Ground-state bootstrap of a soft mode with three components

On the whole of ℝ³, with ħ = 1, H = ½(p_x² + p_y² + p_z²) + V and
  V = −2(x² + y² + z²) + 0.25(x² + y² + z²)² + 0.5(x²y² + x²z² + y²z²) + 2xy.
Bound the ground energy E₀ on both sides.

Bounds, including derived ones, are rounded outwards (lower ones down, upper ones up). Widths, growth factors and percentages come from the printed numbers, and keep two significant digits.

Expanded, V = 0.25x⁴ + x²y² + x²z² + 0.25y⁴ + y²z² + 0.25z⁴ − 2x² + 2xy − 2y² − 2z². The ground state is invariant under z → −z, (x, y) → (−x, −y) and (x, y) → (y, x). The partial derivatives of V are
  V_x = x³ + 2xy² + 2xz² − 4x + 2y
  V_y = 2x²y + y³ + 2yz² + 2x − 4y
  V_z = 2x²z + 2y²z + z³ − 4z
Stationarity, ⟨[H, O]⟩ = 0, gives
  O = xp_x: ⟨p_x²⟩ = ⟨x⁴⟩ + 2⟨x²y²⟩ + 2⟨x²z²⟩ − 4⟨x²⟩ + 2⟨xy⟩
  O = zp_z: ⟨p_z²⟩ = 2⟨x²z²⟩ + 2⟨y²z²⟩ + ⟨z⁴⟩ − 4⟨z²⟩
So E₀ = ⟨ε⟩, with ε = 0.75x⁴ + 3x²y² + 3x²z² + 0.75y⁴ + 3y²z² + 0.75z⁴ − 4x² + 4xy − 4y² − 4z².

Every state has ⟨O†O⟩ ≥ 0, and the ground state also has ⟨O†[H, O]⟩ ≥ 0, as O cannot lower its energy. For O = ∂_x + W, with a polynomial W, these are ⟨P⟩ ≥ 0 and ⟨N⟩ ≥ 0, where
  P = xV_x + W² − W_x, N = ½V_xx − 2WV_x + 0.5|∇W|², and likewise in the other variables.

From below:
  O = ∂_x + 0.5x + 0.4y: P₁ = x⁴ + 2x²y² + 2x²z² − 3.75x² + 2.4xy + 0.16y² − 0.5
  O = ∂_y + 0.4x + 0.5y: P₂ = 2x²y² + y⁴ + 2y²z² + 0.16x² + 2.4xy − 3.75y² − 0.5
  O = ∂_z + z: P₃ = 2x²z² + 2y²z² + z⁴ − 3z² − 1
  ε − 0.5P₁ − 0.5P₂ − 0.5P₃ = 0.25x⁴ + x²y² + x²z² + 0.25y⁴ + y²z² + 0.25z⁴ − 2.205x² + 1.6xy − 2.205y² − 2.5z² + 1
This equals −5.3 + Σ vᵀGv, where the positive pivots of G's Gaussian elimination show that it is a sum of squares:
  v = (z², y², xy, x², 1), G = [0.25, 0.22, −0.16, 0.22, −1.25; 0.22, 0.25, 0, 0.24, −1.1025; −0.16, 0, 0.52, 0, 0.8; 0.22, 0.24, 0, 0.25, −1.1025; −1.25, −1.1025, 0.8, −1.1025, 6.3], pivots ≈ 0.25, 0.056, 0.066, 0.0088, 0.048
  v = (yz, xz), G = [0.56, 0.16; 0.16, 0.56], pivots ≈ 0.56, 0.51
Hence E₀ ≥ −5.3.

From above:
  O = ∂_x + 1.1x + 0.2y: N₄ = −2.2x⁴ − 0.4x³y − 4.4x²y² − 4.4x²z² − 0.8xy³ − 0.8xyz² + 10.3x² − 2.8xy + 0.2y² + z² − 1.375
  O = ∂_y + 0.2x + 1.1y: N₅ = −0.8x³y − 4.4x²y² − 0.4xy³ − 0.8xyz² − 2.2y⁴ − 4.4y²z² + 0.2x² − 2.8xy + 10.3y² + z² − 1.375
  O = ∂_z + 1.3z: N₆ = −5.2x²z² − 5.2y²z² − 2.6z⁴ + x² + y² + 11.9z² − 1.155
  −ε − 0.42N₄ − 0.42N₅ − 0.31N₆ = 0.174x⁴ + 0.504x³y + 0.696x²y² + 0.46x²z² + 0.504xy³ + 0.672xyz² + 0.174y⁴ + 0.46y²z² + 0.056z⁴ − 0.72x² − 1.648xy − 0.72y² − 0.529z² + 1.51305
This equals 0.2 + Σ vᵀGv:
  v = (z², y², xy, x², 1), G = [0.056, 0.075, 0.176, 0.075, −0.2645; 0.075, 0.174, 0.252, 0.054, −0.36; 0.176, 0.252, 0.588, 0.252, −0.824; 0.075, 0.054, 0.252, 0.174, −0.36; −0.2645, −0.36, −0.824, −0.36, 1.31305], pivots ≈ 0.056, 0.074, 0.031, 0.022, 0.048
  v = (yz, xz), G = [0.31, 0.16; 0.16, 0.31], pivots ≈ 0.31, 0.23
Hence E₀ ≤ −0.2.

Give weight 1 to x, y and z and weight 2 to each momentum. Both conditions, for all O up to a total weight, and stationarity, for products of two such O, form a semidefinite program in the moments. Its least and greatest ⟨H⟩ bound E₀, and its duals are checked exactly. The width between the bounds is relative to the zero-point energy, E₀ − min V ≈ 3.03.

constraints | free moments | lower | upper | width | seconds
⟨V⟩ with position moments only | 9 | −6.0001 | none | — | 0.05
weight 2, without ⟨O†[H, O]⟩ ≥ 0 | 9 | −5.15 | none | — | 0.05
weight 2 (13 operators) | 9 | −5.15 | −1.03 | 1.4 | 0.08
weight 3 (32 operators) | 22 | −3.14 | −1.24 | 0.63 | 0.2
weight 4 (71 operators) | 43 | −2.982 | −2.28 | 0.23 | 0.7
weight 5 (140 operators) | 81 | −2.9689 | −2.944 | 0.0082 | 3
weight 6 (259 operators) | 137 | −2.967549 | −2.9588 | 0.0029 | 21

Trial states give E₀ ≤ −2.72 (Hartree product) and E₀ ≤ −2.967461 (24 oscillator states a variable). The bootstrap's upper bound passes the first at weight 5.

With constraints left out at weight 5, each bound's distance from the opposite end of the best interval, [−2.967549, −2.967461], grows by the factor in brackets:

restriction | lower | upper
no O above weight 2 mixes variables | −4.23 (×880) | −1.10 (×79)
no O above weight 2 mixes three variables | −2.9693 (×1.3) | −2.892 (×3.2)
⟨O†O⟩ only to weight 4 | −2.9726 (×3.6) | −2.77 (×8.4)
no O of weight 5 acts on x or y | −2.982 (×10) | −2.50 (×20)
no O of weight 5 acts on z | −2.9767 (×6.4) | −2.67 (×13)

The same constraints bound other means. The further columns are uncertified.

mean of | certified at weight 5 | a loose optimum at weight 2, without ⟨O†[H, O]⟩ ≥ 0 | Hartree product state
x² | [1.734, 1.767] | 1.99 | 1.67
z² | [0.292, 0.317] | 0.51 | 0.27
xy | [−1.374, −1.341] | −1.43 | −1.43
y²z² | [0.4546, 0.4571] | 0 within 10⁻⁴ | 0.45
x⁴ | [4.79, 4.91] | 6.49 | 4.14
p_x² | [0.988, 1.033] | 0.26 | 1.07

The covariance of x and y is in [−1.374, −1.341], so they are anticorrelated. The variance of z is at least 0.292, so the dipole sum rule makes its polarizability at least 4 × 0.292² ≥ 0.341. A Gaussian with variances 0.23, 0.23 and 0.27, centred at (1.2, −1.2, 0), gives E₀ ≤ −2.694, above the best upper bound by 9.0% of the zero-point energy.